A quantum dot of 17 unit cubes in four layers

Layer 1:
· · · ·
· · · ·
A B · ·
C · · ·

Layer 2:
· D · ·
· E · ·
· F · ·
G H I ·

Layer 3:
· · · ·
· J K ·
· L M ·
· · · ·

Layer 4:
· · · ·
· N · ·
· O P Q
· · · ·

Layers are stacked along z, with x to the right and y up the page. Bound the lowest eigenvalue λ of the continuum −∇² in the union of A to Q, with ψ = 0 on its surface. Then bound the probabilities of some well-occupied cubes.

Bounds, including those on probabilities, are rounded outwards (lower ones down, upper ones up). Gaps and the probabilities' ranges come from the printed bounds.

Enlarging the dot lowers λ, so the enclosing 4×4×4 box gives λ ≥ π²(1/16 + 1/16 + 1/16) ≥ 1.850. The ball of the same volume 17, with a radius just under 1.5951, lies lower too (Faber–Krahn), so λ ≥ π²/1.5951² ≥ 3.879. Along a wall-to-wall chord of length ℓ, the kinetic energy is at least π²/ℓ² per unit probability. Summed over the axis-parallel chords through a point, 1/ℓ² is 1/16 + 1/9 + 1/4 = 61/144 in O; 1/16 + 1/4 + 1/4 = 9/16 in L; 1/9 + 1/4 + 1/4 = 11/18 in J; 1/4 + 1/4 + 1/4 = 3/4 in M; 1/16 + 1/16 + 1 = 9/8 in F; 1/16 + 1/9 + 1 = 169/144 in E and H; and no less in A, B, C, D, G, I, K, N, P and Q. So λ ≥ 61π²/144 ≥ 4.180.

A plane section, which costs at least its own lowest level (certified separately), can replace two of the chords. Each cube then pays for its section and for the chord normal to it.

normal | sections and their lower bounds | a cheapest cube | λ ≥
x | BDEFHJLNO 3.27; ACG, KMP 9.58; I, Q 19.73 | H: 3.27 + π²/9 | 4.36
y | ABFLMOPQ 4.48; EJKN 8.10; CGHI 9.35; D 19.73 | F: 4.48 + π²/16 | 5.09
z | JKLM 4.93; DEFGHI 7.99; NOPQ 9.35; ABC 9.58 | L: 4.93 + π²/16 | 5.54

The inscribed 1×2×3 box EFJLNO gives λ ≤ 49π²/36 ≤ 13.44. A better trial state mixes the normalized ground states of four boxes, each extended by zero: u₁ on EFJLNO (1×2×3, level 13.44), u₂ on JKLM (2×2×1, level 14.81), u₃ on LMOP (2×1×2, level 14.81) and u₄ on BFLO (1×1×4, level 20.36). Where they overlap, (∫uᵢuⱼ, ∫∇uᵢ·∇uⱼ) is (0.429, 2.60) for u₁u₂; (0.291, 1.77) for u₁u₃; (0.535, 6.92) for u₁u₄; (0.360, 2.67) for u₂u₃; (0.209, 1.15) for u₂u₄; (0.361, 4.66) for u₃u₄. These are rounded to the safe side, and ψ = 10u₁ + 7u₂ + 6u₃ − u₄ has ∫ψ² ≥ 293.262 and ∫|∇ψ|² ≤ 3213.47, so λ ≤ 10.96.

Hersch's method gives each shared face its own number p, and adds p∫ψ² over that face to the energy on one side and −p∫ψ² on the other, which changes nothing in total. Each cube then separates into intervals with these Robin coefficients at their ends (∞ at walls), and λ is at least the lowest cube's level. The table gives each interval's two coefficients and its ground state, with rounded constants and coordinates measured within the cube, and adds up the exact levels, each rounded down.

cube | x ends: ground state | y | z | level ≥
A | (∞, −2.2): sinh(2.14x) | (0.6, ∞): sin(1.88(1−y)) | (∞, ∞): sin(πz) | −4.58 + 3.53 + 9.86 = 8.81
B | (2.2, ∞): sin(2.33(1−x)) | (∞, ∞): sin(πy) | (∞, −2.5): sinh(2.46z) | 5.41 + 9.86 − 6.08 = 9.19
C | (∞, ∞): sin(πx) | (∞, −0.6): sin(1.05y) | (∞, −1.6): sinh(1.43z) | 9.86 + 1.10 − 2.04 = 8.92
D | (∞, ∞): sin(πx) | (−3.3, ∞): sinh(3.29(1−y)) | (∞, ∞): sin(πz) | 9.86 − 10.83 + 9.86 = 8.89
E | (∞, ∞): sin(πx) | (−0.1, 3.3): sin(1.15(1−y) + 0.34) | (∞, −1.7): sinh(1.55z) | 9.86 + 1.32 − 2.42 = 8.76
F | (∞, ∞): sin(πx) | (2.2, 0.1): sin(1.17y + 0.49) | (2.5, −1.6): sinh(1.57z + 0.74) | 9.86 + 1.36 − 2.47 = 8.75
G | (∞, −2.4): sinh(2.36x) | (∞, ∞): sin(πy) | (1.6, ∞): sin(2.20(1−z)) | −5.56 + 9.86 + 4.83 = 9.13
H | (2.4, 3.3): sin(1.93(1−x) + 0.53) | (∞, −2.2): sinh(2.14y) | (∞, ∞): sin(πz) | 3.73 − 4.58 + 9.86 = 9.01
I | (−3.3, ∞): sinh(3.29(1−x)) | (∞, ∞): sin(πy) | (∞, ∞): sin(πz) | −10.83 + 9.86 + 9.86 = 8.89
J | (∞, 1.5): sin(2.17x) | (−0.4, ∞): sin(1.26(1−y)) | (1.7, 1.4): cos(1.56z − 0.83) | 4.72 + 1.59 + 2.43 = 8.74
K | (−1.5, ∞): sinh(1.29(1−x)) | (−0.8, ∞): sin(0.759(1−y)) | (∞, ∞): sin(πz) | −1.66 + 0.57 + 9.86 = 8.77
L | (∞, 0.8): sin(1.96x) | (∞, 0.4): sin(1.79y) | (1.6, 0.7): cos(1.35z − 0.87) | 3.83 + 3.20 + 1.81 = 8.84
M | (−0.8, ∞): sin(0.759(1−x)) | (∞, 0.8): sin(1.96y) | (∞, 1.2): sin(2.09z) | 0.57 + 3.83 + 4.37 = 8.77
N | (∞, ∞): sin(πx) | (−0.9, ∞): sin(0.542(1−y)) | (−1.4, ∞): sinh(1.14(1−z)) | 9.86 + 0.29 − 1.31 = 8.84
O | (∞, 0.9): sin(1.99x) | (∞, 0.9): sin(1.99y) | (−0.7, ∞): sin(0.921(1−z)) | 3.97 + 3.97 + 0.84 = 8.78
P | (−0.9, 3.3): sinh(0.565(1−x) + 0.17) | (∞, ∞): sin(πy) | (−1.2, ∞): sinh(0.790(1−z)) | −0.32 + 9.86 − 0.63 = 8.91
Q | (−3.3, ∞): sinh(3.29(1−x)) | (∞, ∞): sin(πy) | (∞, ∞): sin(πz) | −10.83 + 9.86 + 9.86 = 8.89

Hence λ ≥ 8.74, set by J, which beats the planes' 5.54. Subdividing tightens this. Each row below uses the optimal p on its grid for the lower bound, and Rayleigh–Ritz with piecewise triquadratic functions for the upper one. Graded parts grow as 1:3:5 from both ends.

parts per side | numbers p | functions | lower | upper | gap/upper | time
1 | 21 | 42 | 8.81 | 9.99 | 12% | 10 ms
2 equal | 288 | 660 | 9.03 | 9.77 | 7.6% | 50 ms
4 equal | 2784 | 6888 | 9.32 | 9.69 | 3.8% | 0.5 s
4 graded | 2784 | 6888 | 9.41 | 9.66 | 2.6% | 0.5 s
6 graded | 9936 | 25212 | 9.52 | 9.65 | 1.3% | 3.9 s

Add a potential ±v where the ground state has probability P. As a trial state it gives λ(±v) ≤ λ ± vP, so with λ ≤ 9.65, Hersch's lower bounds on λ(+v) and λ(−v) confine P.

place | v | λ(+v) ≥ | λ(−v) ≥ | proved range of P | best trial state
L | 5 | 10.69 | 7.47 | 20.8% to 43.6% | 32.5%
J | 5 | 10.25 | 7.82 | 12.0% to 36.6% | 22.9%
M | 5 | 9.92 | 8.41 | 5.4% to 24.8% | 13.4%